Shooting with a truncated series for a linear-plus-quadratic potential in two dimensions

(a) A particle in two dimensions has H = −∇² + V with V = r²/10 + 2r (ħ²/2m = 1). E₀ is its lowest energy. Enclose E₀ with a few terms of a Taylor series.
(b) As in (a), with V = r²/5 + 2r.
(c) As in (a), with V = r²/2 + 2r.

Bounds are rounded outwards (lower ones down, upper ones up). Gaps and percentages come from the rounded numbers as printed.

(a) The ground state has no node, so work among radial states. Here ∇²ψ = ψ″ + ψ′/r, with weight r.

Solve (H − E)Pφ = 0 by a series P = Σcₙrⁿ with c₀ = 1, and cut it off, leaving (H − E)Pφ = Rφ. If P > 0 and R ≥ 0, Barta's inequality gives E₀ ≥ E. If R ≤ 0 up to a first zero of P, then Pφ cut off there is a trial state, and E₀ ≤ E.

With E = 2 and φ = e^(−3r/2), n²cₙ = (3n − 3/2)cₙ₋₁ − (17/4)cₙ₋₂ + 2cₙ₋₃ + (1/10)cₙ₋₄. So c₁ = (3/2) = 3/2 and c₂ = (27/4 − 17/4)/4 = 5/8. Stopping there,
  P = 5r²/8 + 3r/2 + 1 > 0
  R = r⁴/16 + 7r³/5 + 71r²/160 + 5r/16 ≥ 0
so E₀ ≥ 2.

With E = 5/2 and φ = e^(−3r/2), n²cₙ = (3n − 3/2)cₙ₋₁ − (19/4)cₙ₋₂ + 2cₙ₋₃ + (1/10)cₙ₋₄. So c₁ = (3/2) = 3/2, c₂ = (27/4 − 19/4)/4 = 1/2, c₃ = (15/4 − 57/8 + 2)/9 = −11/72, c₄ = (−77/48 − 19/8 + 3 + 1/10)/16 = −211/3840 and c₅ = (−1899/2560 + 209/288 + 1 + 3/20)/25 = 209/4608. Stopping there,
  P = 209r⁵/4608 − 211r⁴/3840 − 11r³/72 + r²/2 + 3r/2 + 1 = (r − 3)²(209r³/4608 + 11r²/54 + 13r/54 + 1/9) + 233r⁴/17280 + 5813r³/13824 > 0
  R = 209r⁷/46080 + 9817r⁶/115200 − 31391r⁵/92160 + 2171r⁴/2880 = r⁴(r − 3)²(209r/46080 + 2171/25920) + 929r⁶/32400 + 6697r⁵/55296 ≥ 0
so E₀ ≥ 5/2 = 2.5.

With E = 16/5 and φ = e^(−3r/2), n²cₙ = (3n − 3/2)cₙ₋₁ − (109/20)cₙ₋₂ + 2cₙ₋₃ + (1/10)cₙ₋₄. So c₁ = (3/2) = 3/2, c₂ = (27/4 − 109/20)/4 = 13/40 and c₃ = (39/16 − 327/40 + 2)/9 = −299/720. Stopping there,
  P(3) = 1 + 9/2 + 117/40 − 897/80 < 0
  −R = 299r⁵/7200 + 2873r⁴/3600 − 44111r³/14400 + 1819r²/600 = r²(r − 2)²(299r/7200 + 857/1200) + (1/4)r²(r − 3/4)² + 11r³/4800 + 11r²/320 ≥ 0 up to r = 3
so E₀ ≤ 16/5 = 3.2.

So 2.50 ≤ E₀ ≤ 3.20, a gap of 24% of the zero-point energy. Numerically (uncertified) E₀ ≈ 2.864. On the same scale the lower bounds 2.00 and 2.50 miss it by 30% and 13%, and the upper by 12%.

(b) With E = 2 and φ = e^(−3r/2), n²cₙ = (3n − 3/2)cₙ₋₁ − (17/4)cₙ₋₂ + 2cₙ₋₃ + (1/5)cₙ₋₄. So c₁ = (3/2) = 3/2 and c₂ = (27/4 − 17/4)/4 = 5/8. Stopping there,
  P = 5r²/8 + 3r/2 + 1 > 0
  R = r⁴/8 + 31r³/20 + 87r²/160 + 5r/16 ≥ 0
so E₀ ≥ 2.

With E = 5/2 and φ = e^(−r), n²cₙ = (2n − 1)cₙ₋₁ − (7/2)cₙ₋₂ + 2cₙ₋₃ + (1/5)cₙ₋₄. So c₁ = 1, c₂ = (3 − 7/2)/4 = −1/8, c₃ = (−5/8 − 7/2 + 2)/9 = −17/72 and c₄ = (−119/72 + 7/16 + 2 + 1/5)/16 = 709/11520. Stopping there,
  P = 709r⁴/11520 − 17r³/72 − r²/8 + r + 1 = (r − 3)²(709r²/11520 + 767r/5760 + 1/9) + 103r²/11520 + 899r/1920 > 0
  R = 709r⁶/57600 + 437r⁵/5760 − 5473r⁴/7680 + 3065r³/2304 = r³(r − 3)²(709r/57600 + 3065/20736) + 991r⁵/518400 + 21929r⁴/345600 ≥ 0
so E₀ ≥ 5/2 = 2.5.

With E = 16/5 and φ = e^(−3r/2), n²cₙ = (3n − 3/2)cₙ₋₁ − (109/20)cₙ₋₂ + 2cₙ₋₃ + (1/5)cₙ₋₄. So c₁ = (3/2) = 3/2, c₂ = (27/4 − 109/20)/4 = 13/40 and c₃ = (39/16 − 327/40 + 2)/9 = −299/720. Stopping there,
  P(3) = 1 + 9/2 + 117/40 − 897/80 < 0
  −R = 299r⁵/3600 + 689r⁴/900 − 46271r³/14400 + 1759r²/600 = r²(r − 2)²(299r/3600 + 22/225) + r²(r − 19/12)² + 59r³/4800 + 121r²/3600 ≥ 0 up to r = 3
so E₀ ≤ 16/5 = 3.2.

So 2.50 ≤ E₀ ≤ 3.20, a gap of 24% of the zero-point energy. Numerically (uncertified) E₀ ≈ 2.963. On the same scale the lower bounds 2.00 and 2.50 miss it by 33% and 16%, and the upper by 8.0%.

(c) With E = 2 and φ = e^(−3r/2), n²cₙ = (3n − 3/2)cₙ₋₁ − (17/4)cₙ₋₂ + 2cₙ₋₃ + (1/2)cₙ₋₄. So c₁ = (3/2) = 3/2 and c₂ = (27/4 − 17/4)/4 = 5/8. Stopping there,
  P = 5r²/8 + 3r/2 + 1 > 0
  R = 5r⁴/16 + 2r³ + 27r²/32 + 5r/16 ≥ 0
so E₀ ≥ 2.

With E = 8/3 and φ = e^(−r), n²cₙ = (2n − 1)cₙ₋₁ − (11/3)cₙ₋₂ + 2cₙ₋₃ + (1/2)cₙ₋₄. So c₁ = 1, c₂ = (3 − 11/3)/4 = −1/6, c₃ = (−5/6 − 11/3 + 2)/9 = −5/18 and c₄ = (−35/18 + 11/18 + 2 + 1/2)/16 = 7/96. Stopping there,
  P = 7r⁴/96 − 5r³/18 − r²/6 + r + 1 = (r − 3)²(7r²/96 + 23r/144 + 7/96) + r²/16 + 11/32 > 0
  R = 7r⁶/192 + r⁵/144 − 29r⁴/32 + 1591r³/864 = r³(r − 3)²(7r/192 + 7/36) + (1/32)r³(r − 13/12)² + 757r³/13824 ≥ 0
so E₀ ≥ 8/3 > 2.66.

With E = 7/2 and φ = e^(−3r/2), n²cₙ = (3n − 3/2)cₙ₋₁ − (23/4)cₙ₋₂ + 2cₙ₋₃ + (1/2)cₙ₋₄. So c₁ = (3/2) = 3/2, c₂ = (27/4 − 23/4)/4 = 1/4 and c₃ = (15/8 − 69/8 + 2)/9 = −19/36. Stopping there,
  P(3) = 1 + 9/2 + 9/4 − 57/4 < 0
  −R = 19r⁵/72 + 67r⁴/72 − 617r³/144 + 167r²/48 = r²(r − 3/2)²(19r/72 + 13/18) + r²(r − 781/576)² + 5207r²/331776 ≥ 0 up to r = 3
so E₀ ≤ 7/2 = 3.5.

So 2.66 ≤ E₀ ≤ 3.50, a gap of 26% of the zero-point energy. Numerically (uncertified) E₀ ≈ 3.229. On the same scale the lower bounds 2.00 and 2.66 miss it by 38% and 18%, and the upper by 8.4%.